9 repelling beads joined by 14 springs

Classical beads a to i move in three dimensions. Each of the springs ab, ag, bc, bd, bg, cd, ch, de, di, ef, eg, ei, fg, fh has the energy r²/2, and each of the 36 pairs of beads adds 1/r, r being their distance. Springs can cross. Enclose the lowest energy E₀.

Bounds are rounded outwards (lower ones down, upper ones up), the best c down, and energies in other dimensions up. Gaps come from the printed bounds.

For any w > 0, 1/r ≥ m(w) − wr²/2 with m = (3/2)w^(1/3), and equality at w = 1/r³. Giving each pair a weight w leaves Σ m(w) plus a quadratic form in the positions, with the matrix Ω = L − L(w), where L is the springs' graph Laplacian and L(w) that of the weights. So Ω ⪰ 0 proves E₀ ≥ Σ m(w).

Equal weights. The degrees are 2, 4, 3, 4, 4, 3, 4, 2, 2, and det(λ − L) = λ(λ − 2)(λ − 3)(λ − 5)(λ − 6)(λ² − 6λ + 6)². Its lowest nonzero root, 1.2679, must cover the eigenvalue 9w of L(w), so w = 0.1408 (rounded down) and E₀ ≥ 28.09.

Paths. There are 14, 19, 3 pairs at graph distances D = 1, 2, 3. Try w = c/D³. By Cauchy–Schwarz a pair's r² is at most D times the sum of r² along a shortest path, so it loads each spring there by c/D², shared equally among such paths. The loads, divided by c, are
ch fh: 1 + 3/4 + 1/9 = 1.8611
bc bd cd ef eg fg: 1 + 3/4 + (1/2)/9 = 1.8056
bg de: 1 + 3/4 = 1.75
ab ag di ei: 1 + 2/4 + 1/9 = 1.6111
Loads up to 1 keep Ω ⪰ 0, so c ≈ 0.5373. The unrounded c gives m ≈ 1.2195, 0.6097, 0.4065 and E₀ ≥ 29.87. Testing Ω directly allows c = 0.6242, for 31.40.

Free weights. E is convex in the Gram matrix of the beads, so its minimum in 8 dimensions is easy to find, and its unrounded distances give the best w, here rounded down.
pairs | D | r | w | m
ab ag di ei | 1 | 1.196 | 0.585 | 1.25452
bc cd ef fg | 1 | 1.255 | 0.506 | 1.19529
bd eg | 1 | 1.264 | 0.495 | 1.18657
bg de | 1 | 1.182 | 0.605 | 1.26865
ch fh | 1 | 1.305 | 0.449 | 1.14861
ac af ci fi | 2 | 2.363 | 0.0757 | 0.63454
ad ae bi gi | 2 | 2.309 | 0.0812 | 0.64955
be dg | 2 | 1.731 | 0.192 | 0.86535
bf ce cg df | 2 | 1.942 | 0.136 | 0.77138
bh dh eh gh | 2 | 2.130 | 0.103 | 0.70313
cf | 2 | 1.859 | 0.155 | 0.80575
ah hi | 3 | 2.891 | 0.0413 | 0.51849
ai | 3 | 3.087 | 0.0339 | 0.48546
Ω has the diagonal 0.441, 1.297, 0.961, 1.297, 1.297, 0.961, 1.297, 0.607, 0.441, and exact elimination finds only the positive pivots 0.441, 0.906, 0.750, 0.411, 1.11, 0.03, 0.004, 0.001. So E₀ ≥ 32.100. Weights of 14 digits (<0.01 s) give 32.118218, and with the best of 150 descents in 3D,
32.118218 ≤ E₀ ≤ 32.118219.

Relative to the upper bound, the gap is 13% with equal weights, 7.0% with paths, 2.2% with the best c and under 0.0001% with free weights. The relaxed optimum spans 3 dimensions (numerically), with Σx² = 6.36, 5.40, 3.13 along its principal axes. The best energies found in 1D (42.4237) and in 2D (33.8994) obey the same bound.